Band bottom of a rhombohedral array of antidots with space group R3̄m

A particle in the infinite continuum has H = −∇²/(4π²) + V. The cell is spanned by two unit vectors 120° apart and a perpendicular one of length 2, with extra translations (2/3, 1/3, 1/3) and (1/3, 2/3, 2/3). With centres in fractional coordinates, V = 1.5 in a ball of radius 0.25 centred at (0, 0, 1/2); and V = 0 elsewhere. Bound its least energy E₀.

Bounds are rounded outwards (lower ones down, upper ones up), and each term in a sum's upper bound is rounded up. Percentage widths come from the printed numbers.

The balls fill f = 3×(4π/3)×0.25³/(2×√3/2) ≈ 0.11336 of the cell. So ⟨V⟩ ≈ 0.17004, its variance is σ² ≈ 0.22615, and 0 ≤ E₀ ≤ 0.1701. Wave vectors are listed in the reciprocal basis, so exp(2πi G·r) is periodic for integers G = (h, j, l) with j + l − h divisible by 3, and |G|² = (4/3)[h² + hj + j² + 0.1875l²]. The ground state is periodic, and every wave but the constant has kinetic energy t = |G|² ≥ 19/12. Temple's bound is ⟨V⟩ − σ²/(19/12 − ⟨V⟩) ≥ 0.010. Capping all those t at 19/12 lowers H to 19/12 + V minus 19/12 times the projector on the constant. So E is a lower bound if 19/12 + V − E is positive, with harmonic mean at least 19/12. At E = 0.0899 that mean is 1/(0.11336/(19/12 + 1.4101) + 0.88664/(19/12 − 0.0899)) ≈ 1.58338.

The Fourier coefficients are V(G) = V f F S, where F = 3(sin x − x cos x)/x³ at x = 2π|G| × radius, and S is the mean of exp(−2πi G·r) over the centres. Let w sum |V(G)|² over a set of equivalent G, so that by Parseval the w total σ². Off the constant, H ≥ t, so by the Schur complement any E below 19/12 with Σ w/(t − E) ≤ ⟨V⟩ − E is a lower bound. Try E = 0.0764, with F and w calculated from unrounded values:

G | count | t | x | F | S | w | w/(t − 0.0764) ≤
(1, 0, 1) | 6 | 19/12 | 1.98 | 0.660 | −1 | 0.075586 | 0.05016
(0, 0, 3) | 2 | 2.25 | 2.36 | 0.544 | −1 | 0.01713 | 0.00789
(0, 1, 2) | 6 | 7/3 | 2.40 | 0.531 | 1 | 0.04888 | 0.02166
(1, 1, 0) | 6 | 4 | 3.14 | 0.304 | 1 | 0.01603 | 0.00409
(1, 0, 4) | 6 | 16/3 | 3.63 | 0.172 | 1 | 0.00515 | 0.00098
(0, 2, 1) | 6 | 67/12 | 3.71 | 0.152 | −1 | 0.00399 | 0.00073
(1, 1, 3) | 12 | 6.25 | 3.93 | 0.103 | −1 | 0.00365 | 0.00060
(2, 0, 2) | 6 | 19/3 | 3.95 | 0.097 | 1 | 0.00163 | 0.00027

The remaining 0.0541, or 24% of σ², has t ≥ 91/12 and adds at most 0.00721. The total, 0.09359, is under ⟨V⟩ − E ≥ 0.09364, so E₀ ≥ 0.0764, which is worse than 0.0899.

Now keep all waves below t = Λ, and write [g] for a function's matrix in them. Schur's bound subtracts ([V²] − [V]²)/(Λ − E) from [V]. Capping the kinetic energy at Λ replaces [V] by [1/(Λ + V − E)]⁻¹ − Λ + E, since a positive g is at least [1/g]⁻¹. Either way, E is a lower bound if t plus that matrix has no eigenvalue below E.

waves | Λ | Ritz (upper) | Schur | capped | width/(⟨V⟩ − E₀) | time
1 | 19/12 | 0.171 | 0.024 | 0.089 | 143% | 2 ms
15 | 4 | 0.1161 | 0.1043 | 0.1061 | 17% | 3 ms
51 | 91/12 | 0.1140 | 0.1090 | 0.1096 | 7.7% | 5 ms
155 | 16 | 0.1131 | 0.1115 | 0.1116 | 2.6% | 23 ms
391 | 30.25 | 0.11281 | 0.11217 | 0.11218 | 1.1% | 0.2 s
999 | 667/12 | 0.11266 | 0.11241 | 0.11241 | 0.44% | 2.1 s

So 0.11241 ≤ E₀ ≤ 0.11266. The table's percentages take ⟨V⟩ − E₀ as 0.05738. From 155 waves on, the width falls about as Λ^−1.4. The Ritz state has kinetic energy 0.038, and 5.0% of its weight in the balls, which fill 11%.

Second-order perturbation theory has Σw/t ≈ 0.04774 + 0.00761 + 0.02095 + 0.00401 + 0.00097 + 0.00071 + 0.00058 + 0.00026, plus at most 0.00714. Its energy, in [0.0800, 0.0873], is provably too low.

At other strengths:

V scaled by | ⟨V⟩ | capped, one wave | E₀ from 391 waves
−1 | −0.1700 | −0.4789 | [−0.3100, −0.3080]
0.25 | 0.0425 | 0.0349 | [0.03772, 0.03778]
1 | 0.1700 | 0.0899 | [0.11218, 0.11281]
4 | 0.6802 | 0.1447 | [0.2229, 0.2273]